A stack of three layers of electrons and holes

Fermions with the Coulomb interaction fill parallel planes, each with density 1/(πr_s²) and a neutralizing background in that plane, with no tunnelling. In Hartree units, we bound the ground-state energy per particle, ε, for d = 0.4, 1 and 3.

Layer | Height z | Charge | r_s | Flavours | Principal masses
1 | 0 | −1 | 1.5 | 1 | 0.5
2 | d | −1 | 2 | 6 | 2, 10
3 | 2d | 1 | 1.5 | 4 | 2, 18

Bounds on ε are rounded outwards (lower ones down, upper ones up). Gaps and the trial's gain come from the printed numbers.

A layer with ν flavours has kinetic energy at least t = 1/(ν m r_s²), and its Fermi sea has the exchange energy −8/(3π√ν r_s), with m the masses' geometric mean and exchange reduced by the ellipse. From above, each layer is independently a sea, a polarized sea or a crystal (a polarized determinant of Gaussians on a triangular lattice). Let x be its share of the particles.

Layer | Share x | t | Exchange | Best state | Kinetic | Potential
1 | 16/41 | 0.8889 | −0.566 | sea | 0.8889 | −0.5659
2 | 9/41 | 0.00932 | −0.167 | crystal | 0.0951 | −0.4591
3 | 16/41 | 0.0185 | −0.263 | crystal | 0.1555 | −0.6111
So Σxt = 0.3562 and ε ≤ −0.131.

From below (Onsager, Lieb–Narnhofer), smear each charge of layer i, and its background, over a ball of radius Rᵢ, and let zᵢⱼ be the layers' distances. By Newton's theorem that can only lower repulsion, and leaves attraction alone if Rᵢ + Rⱼ ≤ zᵢⱼ. The smeared energy is positive, once the self-energies 3x/(5R) are added. A sheet's potential is −2πn|z|, so unsmearing the backgrounds costs xᵢ⟨|zᵢⱼ + h − h′| − zᵢⱼ⟩/r_s,j² for each ordered pair of layers, h and h′ being heights in their balls. Within a layer that's 18xR/(35r_s²). For hollow shells 3/5 and 18/35 become 1/2 and 2/3.

d = 0.4 | 1 | 2 | 3
R | 0.579 | 0.179 | 0.221
R/r_s | 0.39 | 0.090 | 0.15
self-energy | 0.4044 | 0.7358 | 1.0595
own background | 0.0516 | 0.0051 | 0.0197
Opposite charges about touch for 1–3 (0.579 + 0.221 ≤ 0.8) and 2–3 (0.179 + 0.221 ≤ 0.4). The overlap 1–2 (0.579 + 0.179 > 0.4) costs 0.0024. So ε ≥ 0.3562 − 2.1997 − 0.0764 − 0.0024, which certifies −1.923.

d = 1 | 1 | 2 | 3
R | 1.44 | 0.44 | 0.56
R/r_s | 0.96 | 0.22 | 0.37
self-energy | 0.1626 | 0.2993 | 0.4181
own background | 0.1284 | 0.0124 | 0.0500
Opposite charges about touch for 1–3 (1.44 + 0.56 ≤ 2) and 2–3 (0.44 + 0.56 ≤ 1). The overlap 1–2 (1.44 + 0.44 > 1) costs 0.0057. So ε ≥ 0.3562 − 0.8800 − 0.1908 − 0.0057, which certifies −0.721.

d = 3 | 1 | 2 | 3
R | 1.62 | 1.57 | 1.43
R/r_s | 1.1 | 0.79 | 0.95
self-energy | 0.1445 | 0.0839 | 0.1637
own background | 0.1445 | 0.0443 | 0.1276
Opposite charges about touch for 2–3 (1.57 + 1.43 ≤ 3). The overlap 1–2 costs less than 0.0001. So ε ≥ 0.3562 − 0.3921 − 0.3164 − 0.0001, which certifies −0.353.

ε ≥ | d = 0.4 | d = 1 | d = 3
equal shells | −2.198 (R = 0.2) | −0.778 (R = 0.5) | −0.376 (R = 1.37)
unequal shells | −1.584 | −0.632 | −0.372
unequal balls | −1.923 | −0.721 | −0.353
best gap/0.487, the trial's gain over Σxt | 298% | 103% | 46%